10 bosons with Coulomb and harmonic forces in 3D

In the 3D continuum (ħ = 1), 10 bosons have H = Σ pᵢ²/2 + Σ (−1/rᵢⱼ + 2rᵢⱼ²), with 45 pairs. Bound the lowest energy E at zero total momentum.

Final and intermediate bounds are rounded outwards (lower ones down, upper ones up), with their coefficients rounded in the safe direction. Gaps come from the printed numbers.

1. Hall and Post's identity. At zero total momentum Σ pᵢ² = Σ (pᵢ − pⱼ)²/10, so H is 1/5 of a sum over pairs of h = −∇² − 5/r + 10r².

2. A Coulomb envelope. Positive powers of r are convex in 1/r, so they lie above their tangents, and −∇² − g/r ≥ −g²/(2ℓ + 2)² at angular momentum ℓ.
Touching at r = 0.34, h ≥ −∇² + 3.468 − 5.78608/r ≥ 3.468 − 5.78608²/4 ≥ −4.902.
So E ≥ 9(−4.902) ≥ −44.12.

3. Local energies. If φu > 0 and Q = r(h − ε)(φu)/φ ≥ 0, then h ≥ ε at that angular momentum, by Barta's inequality. The polynomial u is the series solution of Q = 0, cut off and rounded down.
ε = −3.6, φ = exp(−2.6r − 0.79r²): Q = −ru″ − (2 − 5.2r − 3.16r²)u′ + (0.2 + 1.58r − 8.216r² + 7.5036r³)u.
Then u = 1 + 0.1r gives Q ≥ 2.12r − 7.75r² + 6.68r³ + 0.750r⁴ ≥ r(r − 0.5324)²(7.4786 + 0.750r), term by term.
ε = −3.29, φ = exp(−3.5r − 0.79r²): Q = −ru″ − (2 − 7r − 3.16r²)u′ + (2 − 4.22r − 11.06r² + 7.5036r³)u.
Then u = 1 + r + 0.796r² gives Q ≥ 0.004r + 0.616r² − 1.885r³ − 1.301r⁴ + 5.972r⁵ ≥ r²(r − 0.41)²(3.59 + 5.972r), term by term.
ε = −3.23, φ = exp(−4r − 0.79r²): Q = −ru″ − (2 − 8r − 3.16r²)u′ + (3 − 8.03r − 12.64r² + 7.5036r³)u.
Then u = 1 + 1.5r + 1.41r² + 0.570r³ gives Q ≥ 0.01r + 0.005r² + 1.522r³ − 5.741r⁴ + 3.375r⁵ + 4.277r⁶ ≥ r³(r − 0.456)²(7.275 + 4.277r), term by term.
The first polynomial gives E ≥ 9(−3.6) = −32.4, and the last E ≥ 9(−3.23) = −29.07.

4. A trial state. With all 10 in exp(−r²/2), the relative motion has the oscillator energy 27/2, half of it kinetic, and Σ⟨1/rᵢⱼ⟩ = 45·√(2/π) ≥ 35.904 and Σ⟨rᵢⱼ²⟩ = 45·3 = 135.

5. The upper bound. Stretching that state by t gives ⟨H⟩ ≤ 27/(4t²) − 35.904/t + 270t². At t = 0.28, E ≤ −20.96.

Result: −29.07 ≤ E ≤ −20.96. Relative to the trial state's kinetic energy, (27/4)/0.28² ≈ 86.1, the gaps are 26.9% (Coulomb envelope), 13.3% (first polynomial) and 9.4% (last polynomial). The pair's numerical solution, which guided each ε, would give −28.38 (uncertified).

Second case. 10 bosons have H = Σ pᵢ²/2 + Σ (−1/rᵢⱼ + 8rᵢⱼ²), with 45 pairs.

1. Hall and Post's identity. At zero total momentum Σ pᵢ² = Σ (pᵢ − pⱼ)²/10, so H is 1/5 of a sum over pairs of h = −∇² − 5/r + 40r².

2. A Coulomb envelope.
Touching at r = 0.3, h ≥ −∇² + 10.8 − 7.16/r ≥ 10.8 − 7.16²/4 ≥ −2.02.
So E ≥ 9(−2.02) ≥ −18.2.

3. Local energies.
ε = 1.4, φ = exp(−3.5r − 1.5r²): Q = −ru″ − (2 − 7r − 6r²)u′ + (2 − 4.65r − 21r² + 31r³)u.
Then u = 1 + r gives Q ≥ 4.35r − 19.65r² + 10r³ + 31r⁴ ≥ r(r − 0.365)²(32.63 + 31r), term by term.
ε = 1.8, φ = exp(−4.8r − 1.5r²): Q = −ru″ − (2 − 9.6r − 6r²)u′ + (4.6 − 15.84r − 28.8r² + 31r³)u.
Then u = 1 + 2.3r + 2.8r² gives Q ≥ 0.02r + 15.2r² − 46.0r³ − 9.34r⁴ + 86.8r⁵ ≥ r²(r − 0.46)²(70.5 + 86.8r), term by term.
ε = 2.09, φ = exp(−5.4r − 1.5r²): Q = −ru″ − (2 − 10.8r − 6r²)u′ + (5.8 − 22.25r − 32.4r² + 31r³)u.
Then u = 1 + 2.9r + 4.31r² + 3.21r³ gives Q ≥ 0.03r + 0.049r² + 15.48r³ − 63.39r⁴ + 29.60r⁵ + 99.51r⁶ ≥ r³(r − 0.38)²(105 + 99.51r), term by term.
ε = 2.26, φ = exp(−4.2r − 2.5r²): Q = −ru″ − (2 − 8.4r − 10r²)u′ + (3.4 − 4.9r − 42r² + 15r³)u.
Then u = 1 + 1.7r + 2.526r² + 1.474r³ + 1.194r⁴ gives Q ≥ 0.004r + 0.0072r² + 0.019r³ + 0.5834r⁴ + 17.891r⁵ − 28.038r⁶ + 17.91r⁷ ≥ 0, as 28.038² ≤ 4·17.891·17.91.
The first polynomial gives E ≥ 9·1.4 = 12.6, and the last E ≥ 9·2.26 ≥ 20.3.

4. A trial state. As in the last case.

5. The upper bound. Stretching that state by t gives ⟨H⟩ ≤ 27/(4t²) − 35.904/t + 1080t². At t = 0.224, E ≤ 28.5.

Result: 20.3 ≤ E ≤ 28.5. Relative to the trial state's kinetic energy, (27/4)/0.224² ≈ 135, the gaps are 34.6% (Coulomb envelope), 11.8% (first polynomial) and 6.1% (last polynomial). The pair's numerical solution would give 21.5 (uncertified).